Testing twelve moments of four fermion modes

The c are fermion operators, and n = c†c. Does any state have these means?
  (a) ⟨n₁⟩ = 0.1, ⟨n₂⟩ = 0.9, ⟨n₄⟩ = 0.7, ⟨n₁n₃⟩ = 0.1, ⟨n₁n₄⟩ = 0, ⟨n₂n₄⟩ = 0.2, ⟨n₃n₄⟩ = 0.3, ⟨c†₁c₂⟩ = −0.2, ⟨n₁c†₃c₄⟩ = 0.1, ⟨n₂c†₃c₄⟩ = 0, ⟨n₄c†₁c₂⟩ = 0.2, ⟨c†₁c†₃c₄c₂⟩ = 0.1
  (b) ⟨n₁⟩ = 0.3, ⟨n₂⟩ = 0.7, ⟨n₄⟩ = 0.45, ⟨n₁n₃⟩ = 0.05, ⟨n₁n₄⟩ = 0.2, ⟨n₂n₄⟩ = 0.2, ⟨n₃n₄⟩ = 0.05, ⟨c†₁c₂⟩ = −0.05, ⟨n₁c†₃c₄⟩ = 0.3, ⟨n₂c†₃c₄⟩ = −0.3, ⟨n₄c†₁c₂⟩ = −0.2, ⟨c†₁c†₃c₄c₂⟩ = 0
  (c) ⟨n₁⟩ = 0.4, ⟨n₂⟩ = 0.45, ⟨n₄⟩ = 0.7, ⟨n₁n₃⟩ = 0.05, ⟨n₁n₄⟩ = 0.05, ⟨n₂n₄⟩ = 0.2, ⟨n₃n₄⟩ = 0.65, ⟨c†₁c₂⟩ = 0.05, ⟨n₁c†₃c₄⟩ = 0.15, ⟨n₂c†₃c₄⟩ = 0.1, ⟨n₄c†₁c₂⟩ = 0.1, ⟨c†₁c†₃c₄c₂⟩ = −0.1
  (d) ⟨n₁⟩ = 0.9, ⟨n₂⟩ = 0.4, ⟨n₄⟩ = 0.5, ⟨n₁n₃⟩ = 0.1, ⟨n₁n₄⟩ = 0.4, ⟨n₂n₄⟩ = 0, ⟨n₃n₄⟩ = 0.1, ⟨c†₁c₂⟩ = 0, ⟨n₁c†₃c₄⟩ = −0.2, ⟨n₂c†₃c₄⟩ = −0.2, ⟨n₄c†₁c₂⟩ = 0, ⟨c†₁c†₃c₄c₂⟩ = −0.1

(a) For A = x₁·n₁c₂ + x₂·n₂c₁ + x₃·c†₄c₃c₁ + x₄·n₄c₁ with real x, every state has ⟨A†A + AA†⟩ = xᵀMx ≥ 0 (the T2 condition). Here Mᵢⱼ is the real part of ⟨Oᵢ†Oⱼ + OⱼOᵢ†⟩, for the operators O in A. The given means are real, so the adjoint of each operator has the same mean:
  M₁₁ = ⟨n₁⟩; M₁₂ = −⟨c†₁c₂⟩; M₁₃ = −⟨c†₁c†₃c₄c₂⟩; M₁₄ = −⟨n₄c†₁c₂⟩
  M₂₂ = ⟨n₂⟩; M₂₃ = ⟨n₂c†₃c₄⟩; M₂₄ = ⟨n₂n₄⟩
  M₃₃ = ⟨n₄⟩ + ⟨n₁n₃⟩ − ⟨n₁n₄⟩ − ⟨n₃n₄⟩; M₃₄ = ⟨n₁c†₃c₄⟩
  M₄₄ = ⟨n₄⟩
With the given numbers, M = [[0.1, 0.2, −0.1, −0.2], [0.2, 0.9, 0, 0.2], [−0.1, 0, 0.5, 0.1], [−0.2, 0.2, 0.1, 0.7]]. No principal 2 × 2 minor is negative. Completing squares,
  10xᵀMx = (1/5)(−x₁ + 5x₃ + x₄)² + (1/20)(4x₁ + 10x₂ − 9x₄)² + (1/16)(8x₂ + 13x₄)² − (125/16)x₄².

The squared forms are independent, so a negative coefficient makes xᵀMx negative for some x, and no state has these means. For example, A = 3n₁c₂ − n₂c₁ + n₄c₁ demands 9⟨n₁⟩ + ⟨n₂⟩ + ⟨n₄⟩ + 6⟨c†₁c₂⟩ − 2⟨n₂n₄⟩ − 6⟨n₄c†₁c₂⟩ ≥ 0, but 9·0.1 + 0.9 + 0.7 + 6·(−0.2) − 2·0.2 − 6·0.2 = −0.3.

(b) With the given numbers, M = [[0.3, 0.05, 0, 0.2], [0.05, 0.7, −0.3, 0.2], [0, −0.3, 0.25, 0.3], [0.2, 0.2, 0.3, 0.45]]. Completing squares,
  20xᵀMx = (1/5)(−6x₂ + 5x₃ + 6x₄)² + (1/6)(6x₁ + x₂ + 4x₄)² + (1/5970)(199x₂ + 316x₄)² − (3501/199)x₄².

No state has these means: A = n₂c₁ − n₄c₁ + c†₄c₃c₁ demands ⟨n₂⟩ + 2⟨n₄⟩ + ⟨n₁n₃⟩ − ⟨n₁n₄⟩ − 2⟨n₂n₄⟩ − ⟨n₃n₄⟩ − 2⟨n₁c†₃c₄⟩ + 2⟨n₂c†₃c₄⟩ ≥ 0, but 0.7 + 2·0.45 + 0.05 − 0.2 − 2·0.2 − 0.05 − 2·0.3 + 2·(−0.3) = −0.2.

(c) With the given numbers, M = [[0.4, −0.05, 0.1, −0.1], [−0.05, 0.45, 0.1, 0.2], [0.1, 0.1, 0.05, 0.15], [−0.1, 0.2, 0.15, 0.7]]. Completing squares,
  20xᵀMx = (2x₁ + 2x₂ + x₃ + 3x₄)² + (1/4)(4x₁ − 5x₂ − 8x₄)² − (1/20)(5x₂ + 48x₄)² + (521/5)x₄².

No state has these means: A = n₁c₂ + n₄c₁ − 3c†₄c₃c₁ demands ⟨n₁⟩ + 10⟨n₄⟩ + 9⟨n₁n₃⟩ − 9⟨n₁n₄⟩ − 9⟨n₃n₄⟩ − 6⟨n₁c†₃c₄⟩ − 2⟨n₄c†₁c₂⟩ + 6⟨c†₁c†₃c₄c₂⟩ ≥ 0, but 0.4 + 10·0.7 + 9·0.05 − 9·0.05 − 9·0.65 − 6·0.15 − 2·0.1 + 6·(−0.1) = −0.15.

(d) With the given numbers, M = [[0.9, 0, 0.1, 0], [0, 0.4, −0.2, 0], [0.1, −0.2, 0.1, −0.2], [0, 0, −0.2, 0.5]]. Completing squares,
  10xᵀMx = (2x₂ − x₃)² + (1/5)(−2x₃ + 5x₄)² + (1/9)(9x₁ + x₃)² − (41/45)x₃².

No state has these means: A = n₂c₁ + n₄c₁ + 2c†₄c₃c₁ demands ⟨n₂⟩ + 5⟨n₄⟩ + 4⟨n₁n₃⟩ − 4⟨n₁n₄⟩ + 2⟨n₂n₄⟩ − 4⟨n₃n₄⟩ + 4⟨n₁c†₃c₄⟩ + 4⟨n₂c†₃c₄⟩ ≥ 0, but 0.4 + 5·0.5 + 4·0.1 − 4·0.4 − 4·0.1 + 4·(−0.2) + 4·(−0.2) = −0.3.